Bounds from closed walks for the Falicov–Kimball model on the square-octagon lattice at n = 1

Spin-½ electrons move on an infinite two-dimensional lattice with sites A, B, C and D in each cell. Each cell's bonds, with the far end's cell offset in brackets, are of two types:
  α (in squares): A–B, A–D, B–C, C–D
  β (between squares): A–C(1,0), B–D(0,1)
Each site has three bonds.

  H = −Σ_bonds t↑ T↑_ij + Σ_sites U d_i,

with T↑_ij = c†_i↑ c_j↑ + h.c., n_i = n_i↑ + n_i↓ and d_i = n_i↑ n_i↓. Here t↑ = 1 and U = 4. There is n = 1 electron per site, with any magnetization, and e is the ground-state energy per site. What do closed walks prove about e and ⟨d⟩?

Bounds are rounded outwards (lower ones down, upper ones up). Gaps come from the printed bounds.

The Langer–Mattis bound. The lattice is bipartite, so averaging over particle–hole conjugation makes every ⟨n_iσ⟩ = ½. Then b_iσ = (2n_i,−σ − 1)c_iσ has {b, b†} = 1 and ⟨{c, b†}⟩ = 0, so c and b obey Pauli's principle as two orbitals would. Since d = (c†b + b†c)/4 + n_σ/2, H is quadratic in them apart from U/4 per site, and a level ε of the spin-up hopping matrix gives the block [[ε, 1], [1, 0]] for spin up, which takes all of U. Filling the negative levels gives
  e ≥ 1 − avg √(0.25ε² + 1),
where avg is the mean over that matrix's spectrum. Freezing the down spins on either sublattice, with equal probability, puts the up spins in a staggered potential ±2, so
  e ≤ 1 − avg √(0.25ε² + 1). The two expressions agree, so this is the exact energy.

At wave vector k the levels solve ε⁴ − 6ε² + (4 cos k₁ + 4 cos k₂)ε + 1 − 2 cos(k₁ + k₂) − 2 cos(k₁ − k₂) = 0. Let w count the walks of j steps to each site. Then Σw², averaged over the start, is M_2j = avg ε^2j.
  From A (and likewise B, C and D), by j:
    1: 1 on B, D, C(1,0). Σw² = 3.
    2: 3 on A; 2 on C; 1 on B(0,−1), D(0,1), B(1,0), D(1,0). Σw² = 17.
    3: 6 on B, D; 5 on C(1,0); 2 on A(−1,0), A(1,0); 1 on A(0,−1), C(0,−1), A(0,1), C(0,1), B(1,−1), D(1,1). Σw² = 111.
    4: 17 on A; 14 on C; 8 on B(0,−1), D(0,1), B(1,0), D(1,0); 2 on B(−1,0), D(−1,0), D(0,−1), B(0,1), C(1,−1), C(1,1), C(2,0); 1 on A(−1,−1), A(−1,1), A(1,−1), A(1,1). Σw² = 773.
    5: 39 on B, D; 33 on C(1,0); 18 on A(−1,0), A(1,0); 12 on A(0,−1), A(0,1); 11 on 4 sites; 4 on C(−1,0); 3 on 4 sites; 2 on 4 sites; 1 on 4 sites. Σw² = 5623.
    6: 111 on A; 96 on C; 62 on 4 sites; 26 on C(1,−1), C(1,1); 25 on 4 sites; 22 on C(2,0); 15 on 4 sites; 4 on 4 sites; 3 on 4 sites; 2 on 4 sites; 1 on 4 sites. Σw² = 42269.
So M_2 = 3, M_4 = 17, M_6 = 111, M_8 = 773, M_10 = 5623 and M_12 = 42269.

In x = ε², the square root has negative even derivatives and positive odd ones. So Gauss's quadrature overestimates its mean, and Radau's, with an extra node at x = 0, underestimates it.
  One Gauss node, at M_2: e ≥ 1 − √(0.25 × 3 + 1) ≥ −0.3229.
  One Radau node, at M_4/M_2 = 17/3 with weight M_2²/M_4 = 9/17: 1 − (8/17) × 1 − (9/17)√(0.25 × 17/3 + 1) gives e ≤ −0.2935.
More nodes are zeros of the orthogonal polynomials P_(j+1) = εP_j − a_j P_(j−1), with a_j = 3, 8/3, 11/6, 51/22, 562/187, 7337/4777. Each sum is of weight × square root, and its bound is certified from unrounded values.
  Gauss, to M_6: 2x² − 15x + 11 = 0 at 0.82383 and 6.67617; 0.62815 × 1.09816 + 0.37185 × 1.63372 ≈ 1.29731, so e ≥ −0.2974.
  Radau, to M_8: 11x² − 108x + 205 = 0 at 2.57183 and 7.24636; 0.33171 × 1.00000 + 0.39420 × 1.28178 + 0.27409 × 1.67678 ≈ 1.29658, so e ≤ −0.2965.
  Gauss, to M_10: 17x³ − 218x² + 700x − 281 = 0 at 0.46683, 4.51583 and 7.84088; 0.51370 × 1.05674 + 0.31663 × 1.45909 + 0.16967 × 1.72053 ≈ 1.29676, so e ≥ −0.2968.
  Radau, to M_12: 281x³ − 4035x² + 15808x − 12688 = 0 at 1.07602, 5.17568 and 8.10773; 0.21028 × 1.00000 + 0.35691 × 1.12650 + 0.30462 × 1.51457 + 0.12819 × 1.73981 ≈ 1.29673, so e ≤ −0.2967.
Walks of 16, 24 or 32 steps give −0.29675 ≤ e ≤ −0.29674, in <0.1 s.

Anderson's bound instead spreads one cell of H − μN over equivalent terms of an operator h on the sites A00 B00 C00 D00 D01 C10, numbered from 1, and takes its lowest level over all particle numbers. Sites are named by position, so B10 is site B of cell (1,0). The best weights, at μ = 2, round to
  h = −1.87 T↑_12 − 2(T↑_14 + T↑_23)/2 − 0.13 T↑_34 − 2(T↑_16 + T↑_25)/2 + 15.46(d_1 + d_2)/2 + 0.54(d_3 + d_4)/2 − 7.73(n_1 + n_2)/2 − 0.27(n_3 + n_4)/2.
With 0, 1, 2, … electrons the lowest levels are about 0.00, −6.07, −8.80, −9.07, −9.21, −9.278, −9.278, −9.278, −9.21, −9.07, −8.80, −6.07, 0.00. The proved minimum gives e ≥ [−9.27795 + 2 × 4]/4 ≥ −0.31949. A separate certificate, not shown, has less rounded coefficients, and its own minimum over all particle numbers gives −0.31948.
Below, U varies, and the best bounds' gap is relative to |upper bound|.
U | Langer–Mattis | cluster | upper bound | gap
1 | −0.55076 | −0.64039 | −0.55069 | 0.013%
2 | −0.43451 | −0.49203 | −0.43450 | last digit
4 | −0.29675 | −0.31948 | −0.29674 | last digit
8 | −0.17359 | −0.17870 | −0.17358 | last digit
16 | −0.09178 | −0.09257 | −0.09177 | last digit
The cluster is better in no row.

Thus, at U = 4, −0.29675 ≤ e ≤ −0.29674. The lower bound comes from walks of 32 steps, by a separate certificate that is not shown. Since e is concave in U with slope ⟨d⟩, the chord to U = 8 gives ⟨d⟩ ≥ (−0.17359 + 0.29674)/4 ≥ 0.030, and that to U = 2 gives ⟨d⟩ ≤ (−0.29674 + 0.43451)/2 ≤ 0.069. Uncertified, the exact formula's slope is 0.050, and a mean-field state with about the energy of the upper bound has 0.050.